Ising chain, with J₁, J₂, K, L and h

An infinite chain has spins σ = ±1. The energy is the sum over i of w = J₁σᵢ₋₁σᵢ + J₂σᵢ₋₂σᵢ + Kσᵢ₋₂σᵢ₋₁σᵢ + Lσᵢ₋₄σᵢ₋₃σᵢ₋₁σᵢ − hσᵢ. Bound the least energy per site, E₀, over all sequences, for (J₁, J₂, K, L, h) = (5, 1, −4, 1, 6) and (3, −4, 2, 3, 10).

A sequence is a walk v → v′ on 16 states, the last four symbols, and w(x) is the cost of appending x. For any function u, u(v′) − u(v) telescopes, so E₀ ≥ min [w + u(v′) − u(v)] over all steps. Any cycle's mean cost is an upper bound, and the best u reaches the minimum mean cycle.

For (5, 1, −4, 1, 6), no step is cheaper than appending + to ++−−, so E₀ ≥ −5 − 1 − 4 − 1 − 6 = −17. Let fₖ(v) = min [w + fₖ₋₁(v′)], with f₀ = 0, be the least cost of k steps from v.

v | w(+) | w(−) | f₁ | f₂ | f₃ | f₄ | f₅ | f₆
++++ | −3 | 3 | −3 | −6 | −9 | −12 | −17 | −20
+++− | −7 | 7 | −7 | −10 | −15 | −20 | −21 | −28
++−+ | 3 | −3 | −3 | −8 | −13 | −14 | −21 | −22
++−− | −17 | 17 | −17 | −18 | −25 | −26 | −31 | −36
+−++ | −5 | 5 | −5 | −10 | −13 | −16 | −19 | −22
+−+− | −5 | 5 | −5 | −10 | −11 | −18 | −19 | −24
+−−+ | 1 | −1 | −1 | −8 | −9 | −14 | −19 | −20
+−−− | −15 | 15 | −15 | −18 | −25 | −26 | −31 | −36
−+++ | −5 | 5 | −5 | −8 | −11 | −14 | −17 | −22
−++− | −5 | 5 | −5 | −12 | −13 | −20 | −21 | −26
−+−+ | 1 | −1 | −1 | −6 | −11 | −12 | −19 | −20
−+−− | −15 | 15 | −15 | −16 | −23 | −24 | −29 | −34
−−++ | −3 | 3 | −3 | −8 | −11 | −14 | −17 | −20
−−+− | −7 | 7 | −7 | −8 | −13 | −18 | −19 | −26
−−−+ | 3 | −3 | −3 | −10 | −11 | −16 | −21 | −22
−−−− | −17 | 17 | −17 | −20 | −27 | −28 | −33 | −38

Cutting the walk into free pieces of k steps gives E₀ ≥ min fₖ/k = −17, −10, −9, −7, −33/5, −19/3. Karp's algorithm finds the cycle (+−+−−), which gives E₀ ≤ −19/5, leaving gaps of 63%, 30%, 25%, 15%, 13%, 12%. Gaps are relative to the full range of the energy per site, from the minimum to the maximum mean cycle, 104/5. Take u = min [fₖ + (19/5)k] over k = 0 to 6. Then no excess Δ = w + u(v′) − u(v) + 19/5 is negative:

v | u | Δ(+) | Δ(−)
++++ | 0 | 4/5 | 8/5
+++− | −26/5 | 0 | 12/5
++−+ | −2 | 32/5 | 0
++−− | −68/5 | 0 | 104/5
+−++ | −12/5 | 0 | 32/5
+−+− | −14/5 | 8/5 | 0
+−−+ | −2/5 | 24/5 | 0
+−−− | −68/5 | 0 | 84/5
−+++ | −6/5 | 0 | 24/5
−++− | −24/5 | 8/5 | 0
−+−+ | 0 | 12/5 | 0
−+−− | −58/5 | 0 | 84/5
−−++ | −2/5 | 0 | 12/5
−−+− | −16/5 | 0 | 12/5
−−−+ | −12/5 | 44/5 | 0
−−−− | −78/5 | 0 | 104/5

Δ vanishes along −+−− → +−−+ → −−+− → −+−+ → +−+− → −+−−, which repeats (+−+−−), so E₀ = (J₂ + 3K + L + h − 3J₁)/5 = −19/5. No other cycle ties. A cheapest fault, …(+−+−−) +−+−+−− (+−+−−)…, pays 8/5 on +−+− → −+−+. Now vary K alone. As E₀ is concave, certificates at the crossings and limits (not shown) prove the whole table.

a ground state | E₀ | range
(+) | 1 + K | K ≤ −6
(+−+−−) | (3K − 7)/5 | −6 ≤ K ≤ −3
(++++−+−−+−) | (K − 13)/5 | −3 ≤ K ≤ −17/6
(++++−+−) | (−25 − K)/7 | −17/6 ≤ K ≤ −1/2
(++−+−) | (−19 − 3K)/5 | −1/2 ≤ K ≤ 2
(++−) | −3 − K | K ≥ 2

For (3, −4, 2, 3, 10), no step is cheaper than appending + to +++−, so E₀ ≥ −3 − 4 − 2 − 3 − 10 = −22.

v | w(+) | w(−) | f₁ | f₂ | f₃ | f₄ | f₅ | f₆
++++ | −6 | 6 | −6 | −16 | −22 | −30 | −42 | −50
+++− | −22 | 22 | −22 | −24 | −36 | −48 | −56 | −68
++−+ | −2 | 2 | −2 | −14 | −26 | −34 | −46 | −52
++−− | −10 | 10 | −10 | −18 | −24 | −36 | −44 | −56
+−++ | −12 | 12 | −12 | −24 | −30 | −40 | −46 | −54
+−+− | −16 | 16 | −16 | −24 | −36 | −48 | −54 | −64
+−−+ | −8 | 8 | −8 | −14 | −26 | −34 | −46 | −52
+−−− | −4 | 4 | −4 | −6 | −24 | −32 | −44 | −56
−+++ | −12 | 12 | −12 | −18 | −28 | −34 | −42 | −54
−++− | −16 | 16 | −16 | −18 | −30 | −42 | −50 | −62
−+−+ | −8 | 8 | −8 | −20 | −32 | −38 | −48 | −54
−+−− | −4 | 4 | −4 | −12 | −18 | −30 | −38 | −50
−−++ | −6 | 6 | −6 | −18 | −24 | −34 | −40 | −48
−−+− | −22 | 22 | −22 | −30 | −42 | −54 | −60 | −70
−−−+ | −2 | 2 | −2 | −20 | −28 | −40 | −52 | −58
−−−− | −10 | 10 | −10 | −12 | −30 | −38 | −50 | −62

So E₀ ≥ min fₖ/k = −22, −15, −14, −27/2, −12, −35/3. Karp's algorithm finds the cycle (++++−+−), which gives E₀ ≤ −62/7, leaving gaps of 70%, 33%, 27%, 25%, 17%, 15%. Gaps are relative to the full range, 132/7. Take u = min [fₖ + (62/7)k] over k = 0 to 6. Then no excess Δ = w + u(v′) − u(v) + 62/7 is negative:

v | u | Δ(+) | Δ(−)
++++ | 0 | 20/7 | 0
+++− | −104/7 | 0 | 300/7
++−+ | −12/7 | 16/7 | 0
++−− | −20/7 | 0 | 132/7
+−++ | −44/7 | 0 | 128/7
+−+− | −88/7 | 0 | 262/7
+−−+ | −12/7 | 16/7 | 0
+−−− | −20/7 | 0 | 48/7
−+++ | −22/7 | 0 | 64/7
−++− | −62/7 | 0 | 216/7
−+−+ | −38/7 | 0 | 68/7
−+−− | 0 | 22/7 | 10
−−++ | −2/7 | 0 | 44/7
−−+− | −130/7 | 0 | 346/7
−−−+ | −54/7 | 100/7 | 0
−−−− | −62/7 | 0 | 132/7

Δ vanishes along +−+− → −+−+ → +−++ → −+++ → ++++ → +++− → ++−+ → +−+−, which repeats (++++−+−), so E₀ = (3J₂ − J₁ − K − 5L − 3h)/7 = −62/7. No other cycle ties. A cheapest fault, …(++++−+−) ++++−++++−+− (++++−+−)…, pays 16/7 on ++−+ → +−++. Now vary h ≥ 0 alone.

a ground state | E₀ | range
(++++−+−) | (−32 − 3h)/7 | 0 ≤ h ≤ 38/3
(++++−) | (−12 − 3h)/5 | 38/3 ≤ h ≤ 16
(+) | 4 − h | h ≥ 16